Spin-3/2 Ising model on the triangular lattice, with J₁, J₂ and D

The infinite triangular lattice consists of the integer points (x, y), with metric R² = x² + xy + y². Each site has a doubled spin S = ±1 or ±3, and H = Σ J SᵢSⱼ + Σ D Sᵢ², counting each pair once, with couplings labelled by symmetry class.

class | R² | example | pairs per site
1 | 1 | (0,0) to (1,0) | 3
2 | 3 | (0,0) to (1,1) | 3

Bound the ground-state energy per site, E₀, for (J₁, J₂, D) = (3, −2, 7), (−3, 1, 6), (−5, 3, 1), (5, 1, 7), (2, 1, 1), (−5, 3, 12) and (1, −1, 1).

With spatial averages Q = ⟨S²⟩ and C = ⟨SᵢSⱼ⟩, the energy per site is E = 3J₁C₁ + 3J₂C₂ + DQ. An inequality that holds in every state of a small cluster can be averaged over all the cluster's symmetry images. That makes it a linear constraint on these moments in any configuration, periodic or not. Below, a, b, c, … are the values on a cluster's sites, in order, and brackets give the classes of their pairs. Each step adds a constraint that the last optimum violates, and minimizes E again. The steps were picked from a wider search, with the final certificate known.

For (3, −2, 7), E = 7Q + 9C₁ − 6C₂. Term by term, E ≥ −128 at the moments (Q, C₁, C₂) = (1, −9, 9).
On the pair a (0,0), b (1,0) [in class 1], ⟨(a+b)²⟩ = 2Q + 2C₁, so L₁ = Q + C₁ ≥ 0. It was −8 at the last optimum; now linear programming gives E ≥ −72 at (9, −9, 9).
On the equilateral triangle a (0,0), b (1,0), c (0,1) [all pairs in class 1], ⟨(a+b+c)²⟩ = 3Q + 6C₁ ≥ 1, as the sum is odd, so L₂ = −1 + 3Q + 6C₁ ≥ 0. It was −28; now E ≥ −50 at (1, −1/3, 9).
On (0,0), (1,1) [in class 2], ⟨(a−b)²⟩ = 2Q − 2C₂, so L₃ = Q − C₂ ≥ 0. It was −8; now E ≥ −30 at (9, −13/3, 9).
On the sites of L₂, ab + ac + bc ≥ −9 in all 4³ states, so L₄ = 3 + C₁ ≥ 0. It was −4/3; now E ≥ −62/3 at (19/3, −3, 19/3).
The certificate is E + 62/3 = (1/3)L₂ + 6L₃ + 7L₄, in which no term is negative. From above, a search of periodic cells suggests S = −3 where x − y ≡ 0 mod 3; S = +3 for 1; otherwise S = +1 (3-site √3×√3 cell). Per cell SᵢSⱼ sums to −27 over 9 and 57 over 9 pairs, which matches the optimum, so E₀ = −62/3.
Relative to the ordering energy (a uniformly random configuration’s energy minus this one’s), 35 + 62/3 = 167/3, the gap went 193%, 92%, 53%, 17%, 0, and dropping one constraint reopens it to 6.0% (L₂), 53% (L₃) or 17% (L₄). For general couplings the multipliers are (3J₂ + D)/3 on L₂, −3J₂ on L₃ and 3J₁ − 6J₂ − 2D on L₄. Varying J₂ alone, the proof holds for −7/3 ≤ J₂ ≤ −5/6. Below −7/3 the structure is beaten by S = −3 where x − y ≡ 0 mod 3; otherwise S = +3 (3-site √3×√3 cell), with moments (9, −3, 9).

For (−3, 1, 6), E = 6Q − 9C₁ + 3C₂. With L₁ to L₄, E ≥ −102 at (1, 9, −9).
On the sites of L₁, ⟨(a−b)²⟩ = 2Q − 2C₁, so L₅ = Q − C₁ ≥ 0. It was −8; now E ≥ −54 at (9, 9, −9).
On (0,0), (1,0), (1,1) [ab, bc in class 1; ac in 2], (2a−3b+2c)² ≥ 1 gives L₆ = −1 + 17Q − 24C₁ + 8C₂ ≥ 0. It was −136; now E ≥ −3 at (9, 9, 8).
On the sites of L₆, ⟨(2b−a−c)²⟩ = 6Q − 8C₁ + 2C₂, so L₇ = 3Q − 4C₁ + C₂ ≥ 0. It was −1, but (9, 8, 5) still reaches −3.
On the sites of L₆, −ab + ac − bc ≥ −9 in all 4³ states, so L₈ = 9 − 2C₁ + C₂ ≥ 0. It was −2; now E ≥ −12/5 at (37/5, 33/5, 21/5).
On the rhombus a (0,0), b (1,0), c (0,1), d (1,1) [ab, ac, bc, bd, cd in 1; ad in 2], ⟨(b+c−a−d)²⟩ = 4Q − 6C₁ + 2C₂, so L₉ = 2Q − 3C₁ + C₂ ≥ 0. It was −4/5; now E ≥ 0 at (1, 1, 1).
The certificate is E = 3L₉. Take S = −3 everywhere. Per cell SᵢSⱼ sums to 27 over 3 and 27 over 3 pairs, and the moments are (9, 9, 9), so E₀ = 0.
Relative to the ordering energy, 30, the gap went 340%, 180%, 10%, 10%, 8.0%, 0, and dropping one constraint reopens it to 8.0% (L₉).

For (−5, 3, 1), E = Q − 15C₁ + 9C₂. With L₁ to L₉, E ≥ −153/2 at (9/2, 0, −9).
On the sites of L₆, (a−b+c)² ≥ 1 gives L₁₀ = −1 + 3Q − 4C₁ + 2C₂ ≥ 0. It was −11/2; now E ≥ −224/3 at (19/3, 0, −9).
On (2,0), (0,1), (1,2) [all pairs in class 2], (a+b+c)² ≥ 1 gives L₁₁ = −1 + 3Q + 6C₂ ≥ 0. It was −36; now E ≥ −197/3 at (19/3, 3, −3).
On the centred triangle a (1,−1), b (−1,0), c (0,0), d (0,1) [ac, bc, cd in 1; ab, ad, bd in 2], ⟨(a+b−c+d)²⟩ = 4Q − 6C₁ + 6C₂, so L₁₂ = 2Q − 3C₁ + 3C₂ ≥ 0. It was −16/3; now E ≥ −63 at (9, 3, −3).
The certificate is E + 63 = 6L₈ + L₁₂ + (9 − Q). Take S = −3 where y ≡ 0, 1 mod 4; otherwise S = +3 (4-site cell). Per cell SᵢSⱼ sums to 36 over 12 and −36 over 12 pairs, which matches the optimum, so E₀ = −63.
Relative to the ordering energy, 5 + 63 = 68, the gap went 20%, 17%, 3.9%, 0, and dropping one constraint reopens it to 26% (L₈) or 3.9% (L₁₂). As C₁ = 3 − L₈ + (1/3)L₁₂ + (2/3)(9 − Q), any configuration within ε of E₀ has 3 − (1/6)ε ≤ C₁ ≤ 3 + (2/3)ε.

For (5, 1, 7), E = 7Q + 15C₁ + 3C₂. With L₁ to L₁₂, E ≥ −29/3 at (19/3, −3, −3).
On the sites of L₉, ⟨(a+b+c+d)²⟩ = 4Q + 10C₁ + 2C₂, so L₁₃ = 2Q + 5C₁ + C₂ ≥ 0. It was −16/3; now E ≥ 1 at (1, −1/3, −1/3).
The certificate is E − 1 = 3L₁₃ + (−1 + Q). Take S = −1 where y ≡ 0 mod 2; otherwise S = +1 (2-site cell). Per cell SᵢSⱼ sums to −2 over 6 and −2 over 6 pairs, which matches the optimum, so E₀ = 1.
Relative to the ordering energy, 35 − 1 = 34, the gap went 31%, 0, and dropping one constraint reopens it to 31% (L₁₃). For general couplings the multipliers are (J₁ − 5J₂)/2 on L₂, 3J₂ on L₁₃ and (3J₂ + 2D − 3J₁)/2 on (−1 + Q). Varying D alone, the proof holds for D ≥ 6. Below 6 the structure is beaten by S = −3 where y ≡ 0 mod 2; otherwise S = +3 (2-site cell), with moments (9, −3, −3).

For (2, 1, 1), E = Q + 6C₁ + 3C₂. With L₁ to L₁₃, E ≥ −102/5 at (9, −41/15, −13/3).
On the sites of L₁₂, ⟨(a+b+c+d)²⟩ = 4Q + 6C₁ + 6C₂, so L₁₄ = 2Q + 3C₁ + 3C₂ ≥ 0. It was −16/5; now E ≥ −18 at (9, −3, −3).
The certificate is E + 18 = (3/4)L₁₃ + (3/4)L₁₄ + 2(9 − Q). Take S = −3 where y ≡ 0 mod 2; otherwise S = +3 (2-site cell). Per cell SᵢSⱼ sums to −18 over 6 and −18 over 6 pairs, which matches the optimum, so E₀ = −18.
Relative to the ordering energy, 5 + 18 = 23, the gap went 10%, 0, and dropping one constraint reopens it to 10% (L₁₄). Dropping just L₁₃ costs nothing. The simpler choice of S = −3 everywhere has moments (9, 9, 9), so the certificate's nonzero terms are L₁₃ = 72 and L₁₄ = 72, and it lies (3/4)·72 + (3/4)·72 = 108 above the lower bound.

For (−5, 3, 12), E = 12Q − 15C₁ + 9C₂. With L₁ to L₁₄, E ≥ 4 at (1, 1/3, −1/3).
The certificate is E − 4 = 3L₁₀ + L₁₂ + (−1 + Q). Take S = −1 where y ≡ 0, 1 mod 4; otherwise S = +1 (4-site cell). Per cell SᵢSⱼ sums to 4 over 12 and −4 over 12 pairs, which matches the optimum, so E₀ = 4.
Relative to the ordering energy, 60 − 4 = 56, dropping one constraint reopens the gap to 3.6% (L₁₀). Dropping just L₁₂ costs nothing. The simpler choice of S = −1 where y ≡ 0 mod 2; otherwise S = +1 (2-site cell) has moments (1, −1/3, −1/3), so the certificate's nonzero terms are L₁₀ = 8/3 and L₁₂ = 2, and it lies 3·(8/3) + 2 = 10 above the lower bound.

For (1, −1, 1), E = Q + 3C₁ − 3C₂. With L₁ to L₁₄, E ≥ −27 at (9, −3, 9).
The certificate is E + 27 = L₃ + 3L₄ + 2(9 − C₂). Take S = −3 where x − y ≡ 0 mod 3; otherwise S = +3 (3-site √3×√3 cell). Per cell SᵢSⱼ sums to −27 over 9 and 81 over 9 pairs, which matches the optimum, so E₀ = −27.
Relative to the ordering energy, 5 + 27 = 32, dropping one constraint reopens the gap to 8.3% (L₃) or 13% (L₄). As Q = 9 + L₃ − (9 − C₂), and Q ≤ 9 always, any configuration within ε of E₀ has 9 − (1/2)ε ≤ Q ≤ 9.

The searches whose results were kept took 0.3 s.